Consistent marginals for the spin-(3/2, ½) Heisenberg chain with single-ion anisotropy

Each cell n ∈ ℤ has spins aₙ and bₙ of lengths 3/2 and ½ (ħ = 1), and

H = Σₙ [aₙ·bₙ + bₙ·aₙ₊₁ + 0.25 (aᶻₙ)²].

Bound the ground-state energy per cell, e, by requiring a cluster's density matrix to look translation invariant.

Gaps and percentages come from the printed, rounded numbers, unless stated otherwise.

On the consecutive sites a₁, b₁, a₂, b₂, a₃ (written a₁…a₃), sharing each term equally among its copies gives

K = (1/2) (a₁·b₁ + a₂·b₂ + b₁·a₂ + b₂·a₃) + (1/12) [(aᶻ₁)² + (aᶻ₂)² + (aᶻ₃)²],

whose translates add up to H. The lowest sectors of K begin at −1.8416 for total Sᶻ = ±½ (46 states), −1.775 for ±3/2 (38) and −1.648 for ±5/2 (25). So e ≥ −1.8416 (bounds are verified and rounded outwards). Averaged over translations, the true state has the same reduced density matrix (marginal) on a₁b₁a₂ and a₂b₂a₃, and minimizing ⟨K⟩ under that condition raises the bound to −1.8280. To see what matters, each row below requires one more operator to have the same mean on all its copies in the cluster. Each was picked for its gain and simplicity, from up to 13 tried at that step. Any last rows that gained almost nothing are left out.

operator | copies' means in the previous optimal density matrix | e ≥ | part of the full gain so far | lost if only this row is dropped (from unrounded values)
(aᶻₙ)² | 0.44, 0.61, 0.44 | −1.8346 | 51% | 83%
aₙ·bₙ | −1.03, −0.93 | −1.8297 | 88% | 36%
{bₙ·aₙ, aₙ·aₙ₊₁} (anticommutator) | −4.197, −4.253 | −1.8294 | 90% | 2%

The multipliers of these conditions add terms that cancel between translates. Rounded, they give the certificate

K′ = 0.38 a₁·b₁ + 0.62 a₂·b₂ + 0.5 b₁·a₂ + 0.5 b₂·a₃ + 0.02 (aᶻ₁)² + 0.21 (aᶻ₂)² + 0.02 (aᶻ₃)².

The multiplier of {bₙ·aₙ, aₙ·aₙ₊₁} rounds to zero. The lowest sectors of K′ begin at −1.8300 for total Sᶻ = ±½, −1.793 for ±3/2 and −1.712 for ±5/2. So e ≥ −1.8300. The last row's −1.8294 uses the multipliers before rounding, and the full −1.8280 uses all the conditions, in separate certificates.

On a₁…b₃, equal shares give −1.9114, and equal marginals on a₁…b₂ and a₂…b₃ give −1.8230.

operator | copies' means in the previous optimal density matrix | e ≥ | part of the full gain so far | lost if only this row is dropped (from unrounded values)
aₙ·bₙ | −0.88, −0.83, −1.22 | −1.8398 | 81% | 65%
(aᶻₙ)² | 0.41, 0.62, 0.47 | −1.8289 | 93% | 9%
aᶻₙbᶻₙ₊₁ | 0.021, −0.047 | −1.8239 | 99% | 6%

Rounded, the multipliers of these conditions give

K″ = 0.4 a₁·b₁ + 0.58 a₂·b₂ + 0.02 a₃·b₃ + 0.5 b₁·a₂ + 0.5 b₂·a₃ + 0.02 (aᶻ₁)² + 0.17 (aᶻ₂)² + 0.06 (aᶻ₃)² + 0.14 aᶻ₁bᶻ₂ − 0.14 aᶻ₂bᶻ₃.

The lowest sectors of K″ begin at −1.824 for total Sᶻ = 0, −1.8255 for ±1 and −1.805 for ±2. So e ≥ −1.8255. The last row's −1.8239 uses the multipliers before rounding, and the full −1.8230 uses all the conditions, in separate certificates.

Matrix-product states of bond dimension χ give e ≤ −1.775 (χ = 2), −1.789 (χ = 4), −1.791 (χ = 8) and −1.792 (χ = 16 to 32). The best product state found has −1.333, so the correlation energy is about 0.459. The table's three lower bounds impose no condition, equal means for the terms of H, and equal marginals. The gap from the third to −1.792 is given relative to the correlation energy.

best cluster tried of each length | states | no condition | terms of H | marginals | gap | time
a₁b₁a₂ | 32 | −1.874 | −1.874 | −1.874 | 18% | 0.04 s
a₁…b₂ | 64 | −1.993 | −1.874 | −1.874 | 18% | 0.06 s
a₁…a₃ | 256 | −1.8416 | −1.8295 | −1.8280 | 7.8% | 0.2 s
a₁…b₃ | 512 | −1.9114 | −1.8287 | −1.8230 | 6.8% | 0.3 s
b₁…b₄ | 1024 | −1.937 | −1.822 | −1.815 | 5.0% | 3 s

Hence −1.815 ≤ e ≤ −1.792. The lower bound comes from the marginals on b₁…b₄, by a separate certificate that is not printed. On b₁…b₄, operators outside H close 23% of the gap left at −1.822.

uncertified mean | optimum on 5 spins | on 7 | trial state
aₙ·bₙ | −0.982 | −0.976 | −0.971
bₙ·aₙ₊₁ | −0.982 | −0.976 | −0.971
(aᶻₙ)² | 0.542 | 0.548 | 0.600
{bₙ·aₙ, aₙ·aₙ₊₁} | −4.233 | −4.134 | −4.056

The optimum has entropy 1.00 bits on a₁…a₃ but 1.80 on a₁b₁a₂, a drop that no translation-invariant state can have. On b₁…b₄ the drop is 0.84 bits.

With coefficient g on O = (aᶻₙ)², equal marginals within a₁…b₃ and freshly optimized trial states with χ ≤ 16 give:

g | e ≥ | e ≤ | product state | gap | ⟨O⟩ at the optimum | in the trial state
0.125 | −1.893 | −1.872 | −1.412 | 4.6% | 0.591 | 0.690
0.25 | −1.8230 | −1.792 | −1.333 | 6.8% | 0.528 | 0.600
0.375 | −1.761 | −1.721 | −1.262 | 8.7% | 0.479 | 0.536
0.5 | −1.703 | −1.657 | −1.198 | 10% | 0.441 | 0.486
0.75 | −1.600 | −1.545 | −1.083 | 12% | 0.387 | 0.417